Temple's inequality by Wick ordering in three dimensions

(a) A particle in three dimensions has H = −∇² + V with V = x⁴/2 + 2x²y² + y⁴/10 + y²z²/5 + z⁴ + x² + y² + z² (ħ²/2m = 1). E₀ is its lowest energy. Enclose E₀ from the mean and variance of H in a Gaussian.
(b) As in (a), with V = x⁴/2 + 2x²y² + y⁴/10 + y²z² + z⁴ + x² + y² + z².
(c) As in (a), with V = x⁴/2 + 2x²y² + y⁴/10 + 2y²z² + z⁴ + x² + y² + z².

Bounds are rounded outwards (lower ones down, upper ones up), and energy variances are rounded up. Gaps and percentages come from the rounded numbers as printed.

(a) The ground state is unchanged by every reversal of coordinates that keeps V; let E₁ be the next such level. With V₀ = 25x²/9 + 16y²/9 + 16z²/9,
  V − V₀ = (1/2)(x² + y²/3 − 16/9)² + (2/45)(y² + 9z²/4 − 25/12)² + (31/40)(z² − 65/279)² + 5x²y²/3 − 4558/2511
V₀'s first such excited state is the one that grows as y² times its Gaussian, at 5/3 + 4/3 + 4/3 + 8/3 + 8/3 = 29/3, so E₁ ≥ 29/3 − 4558/2511 > 39/5 = ρ. If E₁ ≥ ρ, then (H − E₀)(H − ρ) ≥ 0, so a state of mean energy η < ρ and variance σ² gives Temple's bounds η − σ²/(ρ − η) ≤ E₀ ≤ η.

If a Gaussian φ² gives x the variance α, the Wick powers :x²: = x² − α, :x³: = x³ − 3αx and :x⁴: = x⁴ − 6αx² + 3α² are orthogonal, with ⟨(:xⁿ:)²⟩ = n!αⁿ. Mixed powers are their products. In them, the constant term of Hφ/φ is η and the rest gives σ².

Take φ = e^(−x² − y²/2 − z²), with variances (1/4, 1/2, 1/4). Then
  Hφ/φ = x⁴/2 + 2x²y² + y⁴/10 + y²z²/5 + z⁴ − 3x² − 3z² + 5
    = (1/2):x⁴: + 2:x²y²: + (1/10):y⁴: + (1/5):y²z²: + :z⁴: − (5/4):x²: + (17/20):y²: − (7/5):z²: + 661/160
  σ² = (1/2)²(3/32) + 2²(1/16) + (1/10)²(3/2) + (1/5)²(1/16) + (3/32) + (5/4)²(1/8) + (17/20)²(1/2) + (7/5)²(1/8) ≤ 1.19
with 30% of that from :y²:. So η = 661/160 and E₀ ≥ 661/160 − 1.19/(39/5 − 661/160) > 3.806.

Take φ = e^(−7x²/8 − 3y²/4 − 7z²/8), with variances (2/7, 1/3, 2/7). Then
  Hφ/φ = x⁴/2 + 2x²y² + y⁴/10 + y²z²/5 + z⁴ − 33x²/16 − 5y²/4 − 33z²/16 + 5
    = (1/2):x⁴: + 2:x²y²: + (1/10):y⁴: + (1/5):y²z²: + :z⁴: − (181/336):x²: − (59/140):y²: − (473/1680):z²: + 2951/735
  σ² = (1/2)²(384/2401) + 2²(16/441) + (1/10)²(8/27) + (1/5)²(16/441) + (384/2401) + (181/336)²(8/49) + (59/140)²(2/9) + (473/1680)²(8/49) ≤ 0.45
with 36% of that from :z⁴:. So η = 2951/735 and E₀ ≥ 2951/735 − 0.45/(39/5 − 2951/735) > 3.896.

So 3.896 ≤ E₀ ≤ 4.015, a gap of 3.0% of the zero-point energy. Numerically (uncertified) E₀ ≈ 3.9746. On the same scale the lower bounds 3.806 and 3.896 miss it by 4.2% and 2.0%, and the upper bounds 4.132 and 4.015 by 4.0% and 1.0%.

(b) With V₀ = 16x²/9 + 16y²/9 + 25z²/9,
  V − V₀ = (1/2)(x² − 7/9)² + (1/10)(y² + 5z²/2 − 35/9)² + (3/8)(z² + 2/9)² + 2x²y² + y²z²/2 − 11/6
V₀'s first such excited state is the one that grows as x² times its Gaussian, at 4/3 + 4/3 + 5/3 + 8/3 + 8/3 = 29/3, so E₁ ≥ 29/3 − 11/6 = 47/6 = ρ.

Take φ = e^(−x² − y²/2 − z²), with variances (1/4, 1/2, 1/4). Then
  Hφ/φ = x⁴/2 + 2x²y² + y⁴/10 + y²z² + z⁴ − 3x² − 3z² + 5
    = (1/2):x⁴: + 2:x²y²: + (1/10):y⁴: + :y²z²: + :z⁴: − (5/4):x²: + (21/20):y²: − :z²: + 677/160
  σ² = (1/2)²(3/32) + 2²(1/16) + (1/10)²(3/2) + (1/16) + (3/32) + (5/4)²(1/8) + (21/20)²(1/2) + (1/8) ≤ 1.32
with 42% of that from :y²:. So η = 677/160 and E₀ ≥ 677/160 − 1.32/(47/6 − 677/160) > 3.864.

Take φ = e^(−7x²/8 − 3y²/4 − 7z²/8), with variances (2/7, 1/3, 2/7). Then
  Hφ/φ = x⁴/2 + 2x²y² + y⁴/10 + y²z² + z⁴ − 33x²/16 − 5y²/4 − 33z²/16 + 5
    = (1/2):x⁴: + 2:x²y²: + (1/10):y⁴: + :y²z²: + :z⁴: − (181/336):x²: − (27/140):y²: − (5/336):z²: + 3007/735
  σ² = (1/2)²(384/2401) + 2²(16/441) + (1/10)²(8/27) + (16/441) + (384/2401) + (181/336)²(8/49) + (27/140)²(2/9) + (5/336)²(8/49) ≤ 0.44
with 36% of that from :z⁴:. So η = 3007/735 and E₀ ≥ 3007/735 − 0.44/(47/6 − 3007/735) > 3.973.

So 3.973 ≤ E₀ ≤ 4.092, a gap of 2.9% of the zero-point energy. Numerically (uncertified) E₀ ≈ 4.0574. On the same scale the lower bounds 3.864 and 3.973 miss it by 4.8% and 2.1%, and the upper bounds 4.232 and 4.092 by 4.3% and 0.85%.

(c) With V₀ = 16x²/9 + 16y²/9 + 25z²/9,
  V − V₀ = (1/2)(x² − 7/9)² + (1/10)(y² + 5z²/2 − 35/9)² + (3/8)(z² + 2/9)² + 2x²y² + 3y²z²/2 − 11/6
V₀'s first such excited state is the one that grows as x² times its Gaussian, at 4/3 + 4/3 + 5/3 + 8/3 + 8/3 = 29/3, so E₁ ≥ 29/3 − 11/6 = 47/6 = ρ.

Take φ = e^(−x² − y² − z²), with variances (1/4, 1/4, 1/4). Then
  Hφ/φ = x⁴/2 + 2x²y² + y⁴/10 + 2y²z² + z⁴ − 3x² − 3y² − 3z² + 6
    = (1/2):x⁴: + 2:x²y²: + (1/10):y⁴: + 2:y²z²: + :z⁴: − (7/4):x²: − (37/20):y²: − :z²: + 43/10
  σ² = (1/2)²(3/32) + 2²(1/64) + (1/10)²(3/32) + 2²(1/64) + (3/32) + (7/4)²(1/8) + (37/20)²(1/8) + (1/8) ≤ 1.18
with 36% of that from :y²:. So η = 43/10 and E₀ ≥ 43/10 − 1.18/(47/6 − 43/10) = 1051/265 > 3.966.

Take φ = e^(−5x²/6 − 5y²/6 − z²), with variances (3/10, 3/10, 1/4). Then
  Hφ/φ = x⁴/2 + 2x²y² + y⁴/10 + 2y²z² + z⁴ − 16x²/9 − 16y²/9 − 3z² + 16/3
    = (1/2):x⁴: + 2:x²y²: + (1/10):y⁴: + 2:y²z²: + :z⁴: − (5/18):x²: − (112/225):y²: − (9/10):z²: + 25177/6000
  σ² = (1/2)²(243/1250) + 2²(81/2500) + (1/10)²(243/1250) + 2²(9/400) + (3/32) + (5/18)²(9/50) + (112/225)²(9/50) + (9/10)²(1/8) ≤ 0.524
with 25% of that from :x²y²:. So η = 25177/6000 and E₀ ≥ 25177/6000 − 0.524/(47/6 − 25177/6000) > 4.052.

So 4.052 ≤ E₀ ≤ 4.197, a gap of 3.5% of the zero-point energy. Numerically (uncertified) E₀ ≈ 4.1485. On the same scale the lower bounds 3.966 and 4.052 miss it by 4.4% and 2.3%, and the upper bounds 4.300 and 4.197 by 3.7% and 1.2%.